A one-dimensional cluster ABC with contact forces

The real line holds one particle A of mass 1, one particle B of mass 2 and one particle C of mass 4. H = Σpᵢ²/2mᵢ + Σgᵢⱼδ(xᵢ − xⱼ) over three pairs (ħ = 1), where g(AB) = −2, g(AC) = 1 and g(BC) = −3. Is ABC stable, and where is the bottom E of its spectrum?

Decimal bounds, including those on the margin of stability, are rounded outwards (lower ones down, upper ones up). Percentages come from the printed bounds.

A pair of reduced mass μ has the cusp exp(−κ|x|), with κ = −μg: κ(AB) = 2 × 2/3 = 4/3, κ(AC) = −1 × 4/5 = −4/5 and κ(BC) = 3 × 4/3 = 4. So AB is bound at −½ × 4/3 × 2 = −4/3 and BC is bound at −½ × 4 × 3 = −6.

Hall–Post: the internal kinetic energy is the sum of the pairs' relative ones with weights (mᵢ + mⱼ)/7, and each weight divides that pair's energy. Dropping the AC repulsion leaves E ≥ −(4/3)/(3/7) − 6/(6/7) = −91/9 ≥ −10.1112.

Barta: E is at least the least Hψ/ψ of any positive ψ. The product ψ of the three cusps cancels every δ, and decays in each gap at the rate a = Σκ of the pairs spanning it. With vᵢ = −∂ᵢ ln ψ/mᵢ, the three orderings up to reflection have
ordering | a | v | Hψ/ψ = −Σ½mv² | probability
ABC | 8/15, 16/5 | −8/15, −4/3, 4/5 | −32/225 − 16/9 − 32/25 = −16/5 | 10/17
ACB | 8/15, 16/3 | −8/15, −6/5, 8/3 | −32/225 − 72/25 − 64/9 = −152/15 | 6/17
BAC | 16/3, 16/5 | −8/3, 32/15, 4/5 | −64/9 − 512/225 − 32/25 = −32/3 | 1/17
The least value, in BAC, proves E ≥ −32/3 ≥ −10.6667. The probabilities go as 1/Πa, and averaging gives E ≤ −1552/255 ≤ −6.0862.

The v need not be a gradient. Squaring ∂ᵢ + mᵢvᵢ proves E ≥ −max Σ½mv² whenever the separation speeds of two neighbours, before and after their exchange, add up to at least −2g: 4 for AB, −2 for AC and 6 for BC. The optimum rounds to this, with v reversed and negated in mirror images.
ordering | v | Σ½mv²
ABC | −1.5, −1.66, 1.21 | 6.8088
ACB | −0.63, −0.94, 2.19 | 6.76175
BAC | −2.01, 2.15, 0.46 | 6.77455
In ACB, for instance, AC has −0.31 − 1.69 = −2 with CAB and CB has 3.13 + 2.87 = 6 with ABC. Hence E ≥ −6.8088.

For an upper bound, let the rate in a gap depend freely on the two groups that it separates: a = 0.91 for A–BC, 4.8 for B–AC and 4 for C–AB.
ordering | probability, rounded to sum to 1 | v | Σ½mv² | contacts Σga
ABC | 0.4943 | −0.91, −1.545, 1 | 4.801 | −1.82 − 12 = −13.82
ACB | 0.4120 | −0.91, −0.9725, 2.4 | 8.066 | 0.91 − 14.4 = −13.49
BAC | 0.0937 | −2.4, 0.8, 1 | 8.080 | −9.6 + 4 = −5.6
The unrounded entries give E ≤ −6.4605, and sums of 3, 8 and 24 such functions give −6.5144, −6.5643 and −6.5684 (0.56 s).

Against E ≤ −6.5684, relative gaps are 54% for Hall–Post, 62% for Barta and 3.3% for the unrounded v, whose bound is −6.7827 (7 ms). Dropping the AC repulsion lowers that to −7.621. Uncertified, the optimum's multipliers (and the trial state) give probability 0.405 (0.463) to ABC, 0.444 (0.435) to ACB and 0.151 (0.102) to BAC, while ⟨δ⟩ is 1.21 (0.99) for AB, 0.56 (0.70) for AC and 3.90 (3.96) for BC.

Thresholds are −6 for A + BC, −4/3 for C + AB and 0 for B + AC. So ABC is stable, by at least 0.5684 and at most 0.7827, against A + BC.